Raising a lower bound with T1 and T2 operators, a few at a time: one N=O bond of methyl nitrite

Methyl nitrite (CH₃NO₂, SMILES CON=O, with its heavy atoms numbered from the left). Bond lengths in Å: N–O4 1.20. We keep 4 electrons in 4 atom-centred combinations of RHF/cc-pVDZ orbitals, and freeze the other 28. They are 1 = sp(N→O4), 2 = sp(O4→N), 3 = p(N), 4 = p(O4).

Let a_p and b_p remove an up and a down electron from orbital p, and E_pq = a_p†a_q + b_p†b_q. Then H = Σ h_pq E_pq + ½ Σ (pq|rs) (E_pq E_rs − δ_qr E_ps) is defined by these rounded integrals, with h_pq = h_qp and (pq|rs) = (qp|rs) = (rs|pq). Any others are set to zero. That can drop small repulsion integrals, apart from their mean field, which we add to h. With that and the rounding, this H is only a model of the active space. Energies are in millihartree.
h11 = −2499, h22 = −2885, h33 = −2010, h44 = −2385, h12 = −793, h34 = −195
(11|11) = 979, (11|22) = 637, (11|33) = 731, (11|44) = 482, (22|22) = 1093, (22|33) = 462, (22|44) = 802, (33|33) = 721, (33|44) = 386, (44|44) = 786
(12|12) = 22, (13|13) = 79, (14|14) = 5, (23|23) = 3, (24|24) = 81, (34|34) = 7
(11|12) = 46, (11|34) = 9, (22|12) = 33, (22|34) = 10, (33|12) = 13, (33|34) = −5, (44|12) = 5
(12|34) = 8, (13|14) = 12, (13|23) = 6, (13|24) = 22, (14|23) = 4, (14|24) = 6, (23|24) = 8

E₀ is the lowest energy of this finite-basis H for N↑ = 2 up and N↓ = 2 down electrons. Write u_p = a_p†a_p and d_p = b_p†b_p for the occupations. ⟨H⟩ is linear in the moments, the expectation values of normal-ordered products, which make up the reduced density matrices (RDMs). As H is real, we can take the state to be real, so that a product and its adjoint have the same moment. We also average every state over exchanging up and down, so that ⟨d1⟩ = ⟨u1⟩ and so on. Minimizing ⟨H⟩ over all values of the moments that meet a chosen set of necessary conditions is a semidefinite program, and gives a lower bound (the variational 2-RDM method, or bootstrap).

The N-representability conditions that we impose are:
- Sum rules: ⟨(N↑ − 2)X⟩ = ⟨(N↓ − 2)X⟩ = 0, where X is 1, a_p†a_q or b_p†b_q.
- The square O†O has ⟨O†O⟩ ≥ 0 for every real combination O of the operators in a chosen basis, so that their moment matrix ⟨A†B⟩ is positive semidefinite. It has a block for each way of changing N↑ and N↓, up to exchanging them: a†a (with b†b and 1), a†b, aa, ba, a†a†, a†b†, a and a†. Complete blocks give the P (pair), Q (hole pair) and G (particle–hole) conditions.

For a cubic operator O, the three-body terms cancel in the anticommutator {O†, O} = O†O + OO†, which we take as its square. So ⟨{O†, O}⟩ ≥ 0 is one more condition on the same moments (Erdahl). Cubic operators in the basis get blocks of their own, with entries ⟨{A†, B}⟩. The blocks are a†aa (with b†ba) and b†aa, which if complete give the T2 condition, and aaa and baa, which give T1. As in the T2′ condition, block a†aa can also take linear operators L′ and L″, through ⟨(O + L′)†(O + L′) + (O + L″)(O + L″)†⟩ ≥ 0.

This H is small enough to diagonalize, so we do that first. To make a trial state, we take the main kets of the exact lowest state, and optimize and round their amplitudes. This trial state, which we don't normalize, gives an upper bound. In its kets, pq creates the singlet pair a_p†b_q† + a_q†b_p†, and pp creates a_p†b_p†.
ψ = 200|12 34⟩ + 198|22 34⟩ + 188|12 44⟩ + 181|11 44⟩ + 151|22 44⟩ + 143|11 34⟩ + 114|22 33⟩ + 88|12 33⟩ + 52|11 33⟩ + 14|13 24⟩ − 11|11 22⟩ − 5|33 44⟩
Its energy is U ≈ −7923.083, and its correlation energy, counted from the determinant of its most occupied natural orbitals, is 69. The orbitals hold 0.91, 1.09, 0.78 and 1.22 electrons. By the gap we mean U minus the lower bound, and by a gain or loss a rise or fall of the lower bound. We also use E₀ to judge our progress and decide when to stop.

We start with every linear and quadratic operator in the basis. The bound is then −7924.932.

At each step we look for single operators or small groups that would rule out the current minimizer, and shortlist them, mainly by cheap estimates that use ψ. We try each candidate by solving again, and keep the one that raises the bound most per operator. Those that we show or work through are picked afterwards: the winner, and a sample that favours large gains and violations. Choices are made before rounding, and ties or very near ties are broken arbitrarily. Gains, losses and computed bounds follow from the rounded gaps, so a very small gain or loss shows as zero. Moments, matrix entries, weights and other diagnostics are each rounded from unrounded values, so they can disagree in the last digits, or show as zero when small. Numbers are computed in floating point unless they are called proved. Proved bounds are rounded outwards, and the windows between them come from the printed numbers, as do percentages. By the minimizer we mean the optimal moments, taken near their analytic centre if they aren't unique.

The dual solution is a certificate: it writes ⟨H⟩ as the bound plus nonnegative terms, such as weighted squares. A term's slack is its value in ψ, so the slacks add up to the gap and show where the bound, or ψ, falls short. In a tight certificate, an operator's square can therefore have a large weight only if the operator nearly annihilates ψ. A certificate's split into squares isn't unique, so squares that we quote in different places can come from different splits. If a square averages to −v at the minimizer, forcing it up to zero should raise the bound by about kv²/2, where k is its stiffness. A new operator often gains more than that, since it allows other squares too. One extra solve gives the stiffness of every square: 1/k = gᵀ(∇²Φ)⁻¹g, where g is the gradient of that average with respect to the independent moments, and Φ = −μ Σ log det is the interior-point solver's barrier, summed over the blocks and scalar inequalities, at the central path's point with μ = gap/200.

Step 1. The gap is 1.849. We try 22 candidates, and show 7.
Slack in each block or other part of the certificate, leaving out any that rounds to zero: a†a 1.40, a†b 0.26, aa 0.04, ba 0.02, a†a† 0.05, a†b† 0.08.
Terms with most slack, taking at most one from each block: the square of u2 + d2 + 0.95 u4 − 2.09 + … with weight 379 has 0.56; the square of a4†b3 + 0.52 a3†b3 + 0.46 a1†b1 + 0.43 a2†b2 + … with weight 131 has 0.13.
add | lowest eigenvector of the enlarged matrix | eigenvalue −v | eigenvector's square in ψ | k | kv²/2 | gain
a2†a4a3, b1†b3a3, b1†b4a4, b2†b4a4 | 0.8 a2†a4a3 + 0.4 b1†b4a4 − 0.3 b1†b3a3 + 0.2 b2†b4a4 | −0.0014 | 0.00060 | 250000 | 0.25 | 0.273
b1†a2a1, b3†a4a1, b4†a3a1, b4†a3a2, b4†a4a2 | 0.6 b3†a4a1 + 0.5 b1†a2a1 + 0.4 b4†a3a1 + 0.3 b4†a3a2 + … | −0.0020 | 0.00023 | 160000 | 0.32 | 0.652
b2†a4a3, b4†a3a2 | b2†a4a3 + 0.03 b4†a3a2 | −0.00021 | 0.00017 | 4200000 | 0.093 | 0.079
b1a2a1, b4a4a2 | b1a2a1 − 0.03 b4a4a2 | −0.00016 | 0.00022 | 5600000 | 0.072 | 0.051
b2a2a1, b4a4a1 | b2a2a1 + 0.03 b4a4a1 | −0.00021 | 0.00017 | 4200000 | 0.093 | 0.079
b4a3a1, b4a4a1, b3a3a2, b4a4a2, b1a4a3 | 0.6 b3a3a2 + 0.5 b1a4a3 − 0.4 b4a4a2 + 0.3 b4a4a1 + … | −0.0020 | 0.00023 | 160000 | 0.32 | 0.652
b3a4a3 | b3a4a3 | −0.000045 | 0.00034 | 3200000 | 0.003 | 0.005
We keep b1†a2a1, b3†a4a1, b4†a3a1, b4†a3a2 and b4†a4a2. To see why b3†a4a1 and b4†a4a2 go together, note that b3†a4a1|12 44⟩ = −b4†a4a2|22 34⟩. These kets have amplitudes 188 and 198 in ψ, so they cancel in b3†a4a1 + 0.95 b4†a4a2. Its square averages to 0.019 in ψ, against 0.21 for b3†a4a1 alone. The new certificate has b4†a4a2 in the square of b3†a4a1 + 0.68 b4†a4a2 + 0.31 b4†a3a2 + 0.23 b4†a3a1 + …, with weight 314.

Step 2. The gap is 1.197. We try 23 candidates, and show 7.
The minimizer has ⟨u1d1⟩ = 0.1777 (0.1793 in ψ). For A = b1a2a1 and B = b4a3a1,
⟨{A†, A}⟩ = 1 − 2⟨u1⟩ − ⟨u2⟩ + ⟨u1u2⟩ + ⟨u1d1⟩ + ⟨u1d2⟩ = −0.00002
⟨{A†, B}⟩ = ⟨a1†b2†b3a4⟩ = 0.0073, ⟨{B†, B}⟩ = 1 − ⟨u1⟩ − ⟨u3⟩ − ⟨u4⟩ + ⟨u1u3⟩ + ⟨u1d4⟩ + ⟨u3d4⟩ = 0.33
So O = A − 0.02B has ⟨{O†, O}⟩ = −0.00018, against 0.00017 in ψ.
Adding b1a2a1 and b4a3a1 would give the enlarged matrix the lowest eigenvalue −0.00018, whose eigenvector's square has stiffness 6300000, which suggests a gain of 0.10. They gain 0.091, and separately they gain 0.002 and 0.000.
Other candidates:
add | eigenvector | −v | in ψ | k | kv²/2 | gain
b1†a4a3 | 0.8 b1†a4a3 − 0.4 b3†a4a1 − 0.2 b4†a3a1 − 0.2 b4†a4a2 + … | −0.00069 | 0.000021 | 300000 | 0.071 | 0.273
b4†a4a1 | 0.6 b1†a2a1 + 0.5 b4†a4a1 − 0.5 b4†a3a2 + 0.4 b3†a4a1 + … | −0.00059 | 0.000081 | 190000 | 0.033 | 0.044
b1a2a1 | b1a2a1 | −0.000022 | 0.00034 | 6800000 | 0.002 | 0.002
b1a2a1, b3a4a1 | b1a2a1 − 0.022 b3a4a1 | −0.00018 | 0.00018 | 6700000 | 0.11 | 0.088
b1a2a1, b3a3a2, b4a3a2 | b1a2a1 − 0.03 b3a3a2 − 0.019 b4a3a2 | −0.00025 | 0.00015 | 5500000 | 0.17 | 0.158
b1a2a1, b4a4a2 | b1a2a1 − 0.03 b4a4a2 | −0.00015 | 0.00022 | 5900000 | 0.066 | 0.057
We keep b1†a4a3, which takes two electrons from p(N) and p(O4) and puts one into sp(N→O4).

Step 3. The gap is 0.924. We try 22 candidates, and show 8.
Slack by part: a†a 0.60, a†b 0.09, ba 0.08, a†b† 0.06, b†aa 0.09.
Terms with most slack: the square of u2 + d2 + 0.63 u4 − 1.41 + … with weight 445 has 0.36; the square of a2†b3 + 0.71 a1†b3 − 0.7 a2†b4 − 0.61 a1†b4 + … with weight 81 has 0.08.
The minimizer has ⟨u4d4⟩ = 0.2932 (0.2961 in ψ). For A = b4a4a3 and B = b2a4a1,
⟨{A†, A}⟩ = 1 − ⟨u3⟩ − 2⟨u4⟩ + ⟨u3u4⟩ + ⟨u3d4⟩ + ⟨u4d4⟩ = −0.00010
⟨{A†, B}⟩ = ⟨a1†b2†b4a3⟩ = 0.0068, ⟨{B†, B}⟩ = 1 − ⟨u1⟩ − ⟨u2⟩ − ⟨u4⟩ + ⟨u1u4⟩ + ⟨u1d2⟩ + ⟨u2d4⟩ = 0.26
So O = A − 0.03B has ⟨{O†, O}⟩ = −0.00027, against 0.00016 in ψ.
Adding b2a4a1 and b4a4a3 would give eigenvalue −0.00028 and stiffness 1000000, so we expect 0.039. They gain 0.024, and separately they gain 0.000 and 0.005.
Other candidates:
add | eigenvector | −v | in ψ | k | kv²/2 | gain
b2†a4a3, b3†a3a1, b3†a4a2 | 0.7 b2†a4a3 + 0.5 b4†a3a2 + 0.3 b3†a3a1 − 0.2 b1†a2a1 + … | −0.00084 | 0.000073 | 250000 | 0.088 | 0.294
b2†a4a3, b3†a4a2 | 0.9 b2†a4a3 + 0.2 b3†a4a2 + 0.2 b4†a3a2 + 0.2 b4†a4a2 + … | −0.00071 | 0.00013 | 340000 | 0.086 | 0.211
b3†a3a1 | 0.7 b1†a2a1 − 0.5 b4†a3a2 − 0.5 b3†a3a1 + 0.1 b1†a4a3 + … | −0.00046 | 0.000078 | 220000 | 0.023 | 0.032
b3†a3a2 | 0.6 b3†a4a1 − 0.6 b3†a3a2 − 0.5 b1†a2a1 − 0.1 b1†a4a3 + … | −0.00028 | 0.00014 | 710000 | 0.028 | 0.048
b4†a4a1 | 0.5 b1†a2a1 + 0.5 b4†a4a1 − 0.5 b4†a3a2 + 0.3 b3†a4a1 + … | −0.00049 | 0.000064 | 240000 | 0.029 | 0.057
b2a2a1, b3a3a1, b3a4a2 | b2a2a1 − 0.06 b3a3a1 + 0.06 b3a4a2 | −0.00026 | 0.00015 | 1500000 | 0.051 | 0.040
b2a4a1, b2a4a2, b4a4a3 | b4a4a3 − 0.03 b2a4a1 + 0.024 b2a4a2 | −0.00038 | 0.000091 | 960000 | 0.069 | 0.040
We keep b2†a4a3 and b3†a4a2.

Step 4. The gap is 0.713. We try 10 candidates, and show 6.
For A = b2†a2a1, B = b3†a4a2, C = b4†a3a2 and D = b4†a4a2,
⟨{A†, A}⟩ = ⟨u2⟩ + ⟨u1u2⟩ − ⟨u1d2⟩ − ⟨u2d2⟩ = 0.00078
⟨{A†, B}⟩ = ⟨a1†b3†b2a4⟩ = −0.00649, ⟨{B†, B}⟩ = ⟨u3⟩ + ⟨u2u4⟩ − ⟨u2d3⟩ − ⟨u3d4⟩ = 0.1589
⟨{A†, C}⟩ = ⟨a1†b4†b2a3⟩ = 0.00957, ⟨{B†, C}⟩ = −⟨a3†b3†b4a4⟩ = −0.1384, ⟨{C†, C}⟩ = ⟨u4⟩ + ⟨u2u3⟩ − ⟨u2d4⟩ − ⟨u3d4⟩ = 0.2082
⟨{A†, D}⟩ = ⟨a1†b4†b2a4⟩ = 0.00191, ⟨{B†, D}⟩ = ⟨a3†a4⟩ − ⟨d2a3†a4⟩ − ⟨d4a3†a4⟩ = −0.1000, ⟨{C†, D}⟩ = ⟨u2a3†a4⟩ − ⟨d4a3†a4⟩ = −0.0556, ⟨{D†, D}⟩ = ⟨u4⟩ + ⟨u2u4⟩ − ⟨u2d4⟩ − ⟨u4d4⟩ = 0.329
So O = A − 0.2B − 0.2C − 0.1D has ⟨{O†, O}⟩ = −0.00016, against 0.000021 in ψ.
Adding b2†a2a1 would give eigenvalue −0.00034 and stiffness 380000, so we expect 0.022. It gains 0.048.
Other candidates:
add | eigenvector | −v | in ψ | k | kv²/2 | gain
b2†a2a1, b3†a3a2 | 0.6 b2†a2a1 − 0.5 b3†a4a1 + 0.5 b3†a3a2 − 0.2 b4†a3a2 + … | −0.00060 | 0.000055 | 510000 | 0.092 | 0.115
b3†a3a1 | 0.7 b1†a2a1 − 0.5 b4†a3a2 − 0.4 b3†a3a1 + 0.2 b3†a4a1 + … | −0.00038 | 0.000023 | 800000 | 0.058 | 0.083
b3†a3a2 | 0.7 b3†a4a1 − 0.6 b3†a3a2 − 0.2 b1†a4a3 + 0.2 b2†a4a3 + … | −0.00022 | 0.00013 | 480000 | 0.012 | 0.034
b4†a4a1 | 0.6 b1†a2a1 + 0.5 b4†a4a1 − 0.5 b4†a3a2 + 0.4 b3†a4a1 + … | −0.00049 | 0.000052 | 450000 | 0.054 | 0.067
b3a4a1, b4a4a1, b3a3a2 | 0.8 b3a3a2 − 0.6 b3a4a1 + 0.2 b4a4a1 | −0.00019 | 0.00011 | 490000 | 0.009 | 0.009
We keep b3†a3a1, which takes two electrons from sp(N→O4) and p(N) and puts one into p(N). Note that (b4†a3a2)†|12 44⟩ = −(b3†a3a1)†|22 34⟩. These kets have amplitudes 188 and 198 in ψ, so they cancel in the adjoint of b4†a3a2 + 0.95 b3†a3a1. Its square averages to 0.019 in ψ, against 0.21 for b4†a3a2 alone. The new certificate has b3†a3a1 in the square of b3†a4a1 − 0.87 b4†a3a2 − 0.77 b3†a3a1 − 0.43 b1†a4a3 + …, with weight 222.

Step 5. The gap is 0.630. We try 8 candidates.
As a check, we then solve for each operator not yet in block b†aa, with these gains: b1†a3a1 → 0.000; b1†a4a1 → 0.000; b1†a3a2 → 0.000; b1†a4a2 → 0.000; b2†a2a1 → 0.018; b2†a3a1 → 0.000; b2†a4a1 → 0.000; b2†a3a2 → 0.000; b2†a4a2 → 0.000; b3†a2a1 → 0.000; b3†a3a2 → 0.056; b3†a4a3 → 0.000; b4†a2a1 → 0.000; b4†a4a1 → 0.054; b4†a4a3 → 0.000.
The best of these is also the best of our candidates. We keep b3†a3a2, which takes two electrons from sp(O4→N) and p(N) and puts one into p(N). The new certificate has b3†a3a2 in the square of b2†a4a3 − 0.72 b3†a3a2 + 0.51 b4†a3a2 − 0.42 b1†a4a3 + …, with weight 147, and its cross terms with b3†a3a2 supply all of the coefficient 88 of ⟨a1†b2†b4a3⟩ in ⟨H⟩.

Step 6. The gap is 0.574. We try 8 candidates, and show 2.
Gains from some candidates: b2†a2a1 → 0.026; b4†a4a1 → 0.011.
We keep b2†a2a1, which takes two electrons from sp(N→O4) and sp(O4→N) and puts one into sp(O4→N). The new certificate has b2†a2a1 in the square of b2†a2a1 − 0.71 b1†a2a1 − 0.62 b1†a4a3 + 0.27 b3†a3a2 + …, with weight 356, and its cross terms with b2†a2a1 supply −505 of the coefficient −3172 of ⟨a1†a2⟩ in ⟨H⟩.

Step 7. The gap is 0.548. We try 5 candidates, and show 1.
Gains from some candidates: b4†a4a1 → 0.011.
A larger group can help where its members can't. So when progress is slow, we may also add many of a block's operators at once, and repeatedly drop those that the certificate needs least. Of the groups along the way that are small enough for one step (never over 14) and keep over 15% of the gain that the pruning starts with, we take the one that gains most per operator. Blocks that are hardly violated or lack fewer than four operators are left out. A dash means that the operators added gain too little to be worth pruning, or that pruning left no such group. In block a†aa the pruning starts from only 64 of the missing operators.
block | lowest eigenvalue if complete | missing operators | gain from all | group left by pruning | its gain | per operator
a†aa | −0.00067 | 96 | 0.533 | – | – | –
b†aa | −0.00016 | 13 | 0.069 | b1†a3a1, b1†a4a1, b1†a3a2, b1†a4a2, b2†a3a1, b2†a4a1, b2†a3a2, b2†a4a2, b3†a4a3, b4†a4a3 | 0.065 | 0.0065
baa | −0.00016 | 24 | 0.069 | b3a2a1, b4a2a1, b1a3a1, b2a3a1, b1a4a1, b2a4a1, b1a3a2, b2a3a2, b1a4a2, b2a4a2 | 0.065 | 0.0065
We keep b4†a4a1, which takes two electrons from sp(N→O4) and p(O4) and puts one into p(O4).

With 12 operators added, the bound is −7923.620 and the gap is 0.537. We stop here, after trying two more steps and undoing them, because they gain little per operator. The first one's best candidate, b1†a3a1, b1†a4a1, b1†a3a2, b1†a4a2, b2†a3a1, b2†a4a1, b2†a3a2, b2†a4a2, b3†a4a3 and b4†a4a3, found by adding many operators at once and pruning them, would gain 0.057, which is only 0.0057 per operator.

To judge what completing one block would gain, we can add up kv²/2 over the negative eigenvectors that it would have at the last minimizer:
block | lowest eigenvalue | Σ kv²/2 | gain
a†aa | −0.00076 | 0.30 | 0.522
b†aa | −0.00012 | 0.029 | 0.058
aaa | 0 | 0 | 0.000
baa | −0.00012 | 0.029 | 0.058
Completing every cubic block would leave a gap of 0.015.

To see which of the first 6 choices still matter, we take each out of the final basis in turn:
operators | gain when added | loss if removed now
b1†a2a1, b3†a4a1, b4†a3a1, b4†a3a2, b4†a4a2 | 0.652 | 0.861
b1†a4a3 | 0.273 | 0.236
b2†a4a3, b3†a4a2 | 0.211 | 0.224
b3†a3a1 | 0.083 | 0.019
b3†a3a2 | 0.056 | 0.019
b2†a2a1 | 0.026 | 0.026

The sum-of-squares certificate for the conditions that we chose, rounded to rational numbers and verified in exact arithmetic, proves E₀ ≥ −7923.621. These are some of its main squares:
weight | operator | slack
535 | d2 − 0.74 b2†b1 + 0.67 u2 − 1.07 + … | 0.28
298 | u2 − 0.94 a2†a1 + 0.82 a1†a2 − 0.73 u1 + … | 0.09
859 | b2†a4a3 − 0.42 b1†a2a1 − 0.33 b3†a4a1 − 0.22 b4†a3a1 + … | 0.003
657 | b1†a4a3 − 0.59 b2†a2a1 + 0.33 b4†a3a2 + 0.25 b1†a2a1 + … | 0.002
380 | b2†a2a1 + 0.55 b1†a2a1 + 0.37 b3†a3a2 − 0.29 b4†a4a1 + … | 0.001
258 | b4†a3a2 + 0.43 b3†a3a1 − 0.3 b3†a4a1 − 0.29 b4†a4a1 + … | 0.01
The operator d2 − 1.1 b2†b1 takes an electron from the antibonding combination of sp(O4→N) and sp(N→O4), φ2 − 1.1φ1 (where φ_p is orbital p), which holds only 0.009 down electrons. So its square averages to only 0.019 in ψ, against 0.54 for d2 alone.
The operator u2 − 1.1 a2†a1 takes an electron from the antibonding combination of sp(O4→N) and sp(N→O4), φ2 − 1.1φ1, which holds only 0.009 up electrons. So its square averages to only 0.019 in ψ, against 0.54 for u2 alone.

With the trial state, we have proved −7923.621 ≤ E₀ ≤ −7923.083, a window of 0.538, or 0.78% of ψ's correlation energy. Our earlier diagonalization gave E₀ ≈ −7923.092, so the lower bound is off by 0.529 and the upper by 0.009.